Density-matrix bounds for methyl nitrite (CH₃ONO) as it twists about N–O1, (6e, 6o)

The model geometry is Cs, with these bond lengths in Å: C–O1 1.42; N–O1 1.33; N–O2 1.20; C–H1 1.09; C–H2, C–H3 1.09. Angles: N–O1–C 119°, O2–N–O1 117°, H1–C–O1 106°, H2–C–O1 110°. Dihedrals: H2–C–O1–N −60°, O2–N–O1–C 0°, N–O1–C–H1 180°. From there the two halves turn rigidly about N–O1, until the dihedral C–O1–N–O2 is θ = 0°, 30°, 60°, 90°, 120°, 150° and 180°. At each point H is the Coulomb Hamiltonian of 6 electrons in the 6 natural orbitals of a singlet CASSCF/cc-pVDZ solution, with 13 inner orbitals kept full. This finite model is defined by its integrals in double precision, and its lower bounds say nothing about the continuum.

Orbitals at 0° (main atomic weights):
1: σ(C–H2); C 2p 44%, H2 1s 43%
2: σ(N–O1); O1 2p 52%, N 2p 38%
3: π(N–O2); O2 2p 61%, N 2p 36%
4: π*(N–O2); N 2p 55%, O2 2p 37%
5: σ*(N–O1); N 2p 39%, O1 2p 31%
6: σ*(C–H2); H2 1s 53%, C 2p 28%

E(θ) is H's lowest singlet eigenvalue, in millihartree (mEh) from −243.682 hartree. The correlation energy will mean its depth below the restricted Hartree–Fock solution of H that is reached from Φ, the closed-shell determinant of these orbitals with most weight in that state. How do the lower bounds hold up along this path, and do MP2 or coupled cluster fall below them?

Energy bounds are rounded outwards (lower ones down, upper ones up), and MP2, CCSD and CCSD(T) energies towards E. The bounds' gaps, and the percentages that follow, come from the printed numbers.

⟨H⟩ is linear in the one- and two-electron density matrices (the moments), so its minimum under conditions that every state obeys is a lower bound, here certified in interval arithmetic. The minimizing moments are called the optimum. With annihilators a, occupations n = a†a and their total N, ⟨B†B⟩ ≥ 0 for any linear combination B of monomials aa (D), a†a† (Q) or a†a (G). For aaa (T1) or a†aa (T2), the three-electron terms cancel in ⟨B†B + BB†⟩ ≥ 0. The moments are spin-invariant, and obey the sum rules ⟨X(N − 6)⟩ = ⟨XS_z⟩ = 0 for X = 1 or a†a.

Full CI gives the trial state Ψ, which is numerically exact, so the gaps below are the lower bounds' own slack.
θ | natural occupations | weight of Φ | correlation energy | E ≤
0° | 1.98 1.97 1.90 0.10 0.03 0.02 | 0.93 | 85.8 | −86.418
30° | 1.98 1.97 1.90 0.10 0.03 0.02 | 0.93 | 87.4 | −81.991
60° | 1.98 1.97 1.89 0.11 0.03 0.02 | 0.93 | 90.3 | −73.986
90° | 1.98 1.97 1.89 0.11 0.03 0.02 | 0.92 | 91.8 | −69.240
120° | 1.98 1.97 1.89 0.11 0.03 0.02 | 0.92 | 91.1 | −71.260
150° | 1.98 1.97 1.90 0.10 0.03 0.02 | 0.93 | 89.2 | −76.782
180° | 1.98 1.97 1.90 0.10 0.03 0.02 | 0.93 | 88.2 | −79.481

Lower bounds, with each gap as a share of the correlation energy:
θ | DQ | DQG | DQG+T1 | DQG+T1+T2
0° | −146.0 (69%) | −88.191 (2.1%) | −86.614 (0.23%) | −86.437 (0.022%)
30° | −145.6 (73%) | −83.629 (1.9%) | −82.176 (0.21%) | −82.007 (0.018%)
60° | −142.1 (75%) | −75.593 (1.8%) | −74.175 (0.21%) | −74.000 (0.016%)
90° | −138.6 (76%) | −70.958 (1.9%) | −69.442 (0.22%) | −69.259 (0.021%)
120° | −137.2 (72%) | −73.029 (1.9%) | −71.468 (0.23%) | −71.281 (0.023%)
150° | −137.4 (68%) | −78.490 (1.9%) | −76.980 (0.22%) | −76.801 (0.021%)
180° | −136.7 (65%) | −81.111 (1.8%) | −79.653 (0.20%) | −79.498 (0.019%)
mean seconds | 0.09 | 0.2 | 0.3 | 2.2

Next is the DQG optimum, uncertified. An eigenvalue is the least value of a condition's mean square over B with coefficients of norm 1 (– if above −10⁻⁵).
θ | DQG gap | largest difference from Ψ's occupations | T1 eigenvalue | T2 eigenvalue | gap closed by T1
0° | 1.773 | 0.0014 | −0.0041 | −0.0070 | 89%
30° | 1.638 | 0.0014 | −0.0041 | −0.0066 | 89%
60° | 1.607 | 0.0014 | −0.0040 | −0.0064 | 88%
90° | 1.718 | 0.0015 | −0.0039 | −0.0064 | 88%
120° | 1.769 | 0.0015 | −0.0040 | −0.0069 | 88%
150° | 1.708 | 0.0014 | −0.0039 | −0.0068 | 88%
180° | 1.630 | 0.0014 | −0.0039 | −0.0068 | 89%

At 0°, where the DQG gap is largest in mEh, Ψ has the leading weights |222000⟩ 0.932, |220200⟩ 0.046, |202020⟩ 0.012 (digits are occupations of that point's natural orbitals, in order). The DQG optimum violates T1, for example on orbitals 1 [σ(C–H2)], 3 [π(N–O2)] and 6 [σ*(C–H2)]. For B = a₆↑a₃↑a₁↑ (braces are anticommutators), {B†, B} = n₁↑n₃↑n₆↑ + (1−n₁↑)(1−n₃↑)(1−n₆↑) = 1 − n₁↑ − n₃↑ − n₆↑ + n₁↑n₃↑ + n₁↑n₆↑ + n₃↑n₆↑ has the rounded mean 0.0000 in Ψ, but −0.0013 in that optimum. Alone, this inequality gives E ≥ −88.090, closing 5.7% of the gap.

That optimum also violates T2, for example on orbitals 2 [σ(N–O1)], 3 [π(N–O2)] and 5 [σ*(N–O1)]. For B = a†₃↓a₅↑a₂↑, {B†, B} = n₂↑(1−n₃↓)n₅↑ + (1−n₂↑)n₃↓(1−n₅↑) = n₃↓ − n₂↑n₃↓ + n₂↑n₅↑ − n₃↓n₅↑ has the mean 0.0001 in Ψ, but −0.0013 in that optimum. Alone, this inequality gives E ≥ −88.092, closing 5.6% of the gap.

At 90°, Ψ has the leading weights |222000⟩ 0.924, |220200⟩ 0.053, |202020⟩ 0.012. The DQG optimum violates T1, for example on orbitals 2 [σ(N–O1)], 3 [π(N–O2)], 4 [π*(N–O2)] and 5 [σ*(N–O1)]. Take B₁ = a₄↓a₄↑a₂↑ and B₂ = a₅↑a₄↓a₃↑.
rounded mean of | Ψ | DQG
{B₁†, B₁} = n₂↑n₄↑n₄↓ + (1−n₂↑)(1−n₄↑)(1−n₄↓) = 1 − n₂↑ − n₄↑ − n₄↓ + n₂↑n₄↑ + n₂↑n₄↓ + n₄↑n₄↓ | 0.0657 | 0.0631
{B₂†, B₂} = n₃↑n₄↓n₅↑ + (1−n₃↑)(1−n₄↓)(1−n₅↑) | 0.0008 | −0.0003
{B₁†, B₂} = −[n₄↓ + (1−n₄↓)]a†₂↑a†₄↑a₅↑a₃↑ = −a†₂↑a†₄↑a₅↑a₃↑ | 0.0063 | 0.0085
The last column's −0.0003 for B₂ is already impossible, and the cross term makes it worse. For B = B₁ − 5B₂, ⟨B†B + BB†⟩ = 0.0631 − 25×0.0003 − 10×0.0085 = −0.0294, against 0.0227 in Ψ. Alone, this 2×2 block, the better of two tried, gives E ≥ −70.647, closing 18% of the gap.

At 180°, Ψ has the leading weights |222000⟩ 0.928, |220200⟩ 0.049, |202020⟩ 0.012. The DQG optimum violates T1, for example on orbitals 1 [σ(C–H2)], 3 [π(N–O2)] and 6 [σ*(C–H2)]. For B = a₆↑a₃↑a₁↑, {B†, B} = n₁↑n₃↑n₆↑ + (1−n₁↑)(1−n₃↑)(1−n₆↑) = 1 − n₁↑ − n₃↑ − n₆↑ + n₁↑n₃↑ + n₁↑n₆↑ + n₃↑n₆↑ has the rounded mean 0.0000 in Ψ, but −0.0010 in that optimum. Alone, this inequality, the better of two tried, gives E ≥ −81.048, closing 3.9% of the gap.

MP2, CCSD (iterated from the CISD amplitudes) and CCSD(T) are floating-point values for the same H, on the restricted Hartree–Fock solution that Φ relaxes to. A ? means that the printed bounds do not decide. Unmarked values lie above E.
θ | HOMO–LUMO gap (hartree) | MP2 | CCSD | CCSD(T)
0° | 0.78 | −53.6 | −86.386 | −86.421 ?
30° | 0.77 | −48.4 | −81.949 | −81.992 ?
60° | 0.76 | −39.1 | −73.921 | −73.980
90° | 0.76 | −33.6 | −69.172 | −69.233
120° | 0.76 | −35.9 | −71.206 | −71.257
150° | 0.76 | −42.2 | −76.743 | −76.782 ?
180° | 0.76 | −45.3 | −79.451 | −79.484 ?
None of the values shown falls below a lower bound.

One point's lower bound and another's upper bound enclose E(90°) − E(0°), which the trial energies put at 17.178.
conditions | at least | at most | width over that
DQG | −70.958 − (−86.418) = 15.46 | −69.240 − (−88.191) = 18.951 | 20%
DQG+T1 | −69.442 − (−86.418) = 16.976 | −69.240 − (−86.614) = 17.374 | 2.3%
DQG+T1+T2 | −69.259 − (−86.418) = 17.159 | −69.240 − (−86.437) = 17.197 | 0.22%
DQG proves that 0° is the lowest of these points in this orbital space, whereas DQ cannot rule out 30°, 60°, 90°, 120°, 150° or 180°.